The monomer–dimer gas on the ruby lattice with two types of bond

The infinite ruby lattice has sites A to F in each cell (r₁,r₂). With a bare letter meaning cell 0, the bonds of type 1 are the translates of A–D(−1,0), A–E(0,−1), B–D, B–F(0,−1), C–E and C–F(−1,0); those of type 2 are the translates of A–B, A–C, B–C, D–E, D–F and E–F. Dimers cover bonds, no two sharing a site, with activity 2z on type 1 and z on type 2, where z = 2. Bound the pressure p = lim (ln Z)/N per site.

Bounds are rounded outwards (lower ones down, upper ones up). Gaps and percentages come from the printed numbers.

By Heilmann–Lieb the matching polynomial's roots are real, with squares x ≤ 4×5 = 20, as a path continues along bonds of total weight at most 5. So p is the mean of g(x) = ½ ln(1 + 2x), whose derivatives alternate in sign. By Godsil, ⟨xᵏ⟩ counts closed walks of length 2k on the tree of self-avoiding paths, each outward step weighted by its activity over z.

From any site, the paths of 1, 2, … steps weigh 6, 26, 112, 464, 1904, and the closed walks of 2, 4, … steps 6, 6² + 2×2×4 + 2×5 = 62, 6³ + 2×6×26 + 2×2×4² + 2×5² + 112 = 754, then 9926 and 136906.
With two rings of 3 bonds per cell, of total weight 2, the mean first departs from that on the tree of all non-reversing paths at k = 3: 756 − 6×2/6 = 754.

For k = 0, 1, …, the moments mₖ = ⟨xᵏ⟩ begin 1, 6, 62, 754, 9926, 136906, 1946878, 28288098. The means of (20 − x)xᵏ begin 14, 58, 486, 5154, 61614, 791242.

A Gauss, Radau or Lobatto rule replaces the spectrum by a few weighted nodes with the same moments up to order K, fixing none, one or both ends of x's range as nodes. The others are the roots of a polynomial that is orthogonal under the weight which vanishes at those ends. The rule integrates a Hermite interpolant of g, whose remainder has one sign, so rules with a node at 0 give lower bounds and the others upper bounds.
K = 1: Lobatto gives (7/10) g(0) + (3/10) g(20), so p ≥ 0.557.
   Gauss gives g(6), so p ≤ 1.283.
K = 2: Radau gives (13/31) g(0) + (18/31) g(31/3), so p ≥ 0.892.
   Radau gives (98/111) g(29/7) + (13/111) g(20) ≈ 0.9837 + 0.2175, so p ≤ 1.202.
K = 3: Lobatto gives (86/243) g(0) + 0.59565 g(243/29) + (17/337) g(20) ≈ 0 + 0.8568 + 0.0937, so p ≥ 0.950.
   Gauss, from the roots of 13x² − 191x + 340, gives 0.6276 g(2.072) + 0.37237 g(12.620) ≈ 0.5140 + 0.6083, so p ≤ 1.123.
K = 4: Radau, from the roots of 85x² − 1601x + 5862, gives (763/2931) g(0) + 0.4786 g(4.976) + 0.2611 g(13.86) ≈ 0 + 0.573 + 0.438, so p ≥ 1.011.
   Radau, from the roots of 215x² − 2748x + 3921, gives 0.5614 g(1.636) + 0.4168 g(11.15) + 0.02182 g(20) ≈ 0.408 + 0.656 + 0.041, so p ≤ 1.105.
K = 5: Lobatto, from the roots of 1307x² − 22266x + 70431, gives 0.23414 g(0) + 0.45125 g(4.1973) + 0.30529 g(12.839) + 0.0093205 g(20) ≈ 0 + 0.505 + 0.501 + 0.017, so p ≥ 1.023.
   Gauss, from the roots of 763x³ − 17534x² + 99087x − 82716, gives 0.43747 g(1.006) + 0.36748 g(7.387) + 0.19505 g(14.59) ≈ 0.2412 + 0.5068 + 0.3323, so p ≤ 1.081.
K = 6: Radau, from the roots of 20679x³ − 560542x² + 4292723x − 8126652, gives 0.1885 g(0) + 0.37142 g(2.8293) + 0.2876 g(9.232) + 0.15247 g(15.046) ≈ 0 + 0.35209 + 0.42688 + 0.26202, so p ≥ 1.040.
   Radau, from the roots of 61839x³ − 1313162x² + 6651363x − 4735752, gives 0.4020 g(0.8484) + 0.3614 g(6.500) + 0.2327 g(13.89) + 0.003918 g(20) ≈ 0.1994 + 0.4769 + 0.3909 + 0.0073, so p ≤ 1.075.

Gaps are relative to the last row's midpoint, p ≈ 1.06, and some odd K are skipped.
K | p ≥ | p ≤ | gap/p
6 | 1.040 | 1.075 | 3.3%
7 | 1.045 | 1.067 | 2.1%
8 | 1.050 | 1.065 | 1.4%
10 | 1.0547 | 1.0601 | 0.51%
12 | 1.0561 | 1.0585 | 0.23%
14 | 1.05677 | 1.05776 | 0.093%
These rules and 14 exact moments took 0.3 s. The Mayer series begins 6 − 62 + 3016/3 − 19852 ≈ −18903, with growing terms. At K = 8, knowing only x ≤ 40 gives p ≤ 1.066, and having no ceiling p ≤ 1.067, which multiply the gap by 1.1 and 1.1.

The covered share of the sites is ρ = ⟨zx/(1 + zx)⟩. Its derivatives in x alternate too, and the rules without the top node are Padé approximants. These are the first few.
ρ ≤ 6z/(1 + 6z) ≤ 0.9231
ρ ≥ 18z/(3 + 31z) ≥ 0.5538
ρ ≤ (78z + 340z²)/(13 + 191z + 340z²) ≤ 0.8639
ρ ≥ (510z + 4336z²)/(85 + 1601z + 5862z²) ≥ 0.6868
ρ ≤ (4578z + 57898z² + 82716z³)/(763 + 17534z + 99087z² + 82716z³) ≤ 0.8251
K = 14 gives 0.7760 ≤ ρ ≤ 0.7811. The Bethe approximation, which ignores rings, gives p ≈ 1.05658, and that lies 0.018% of p below the lower bound.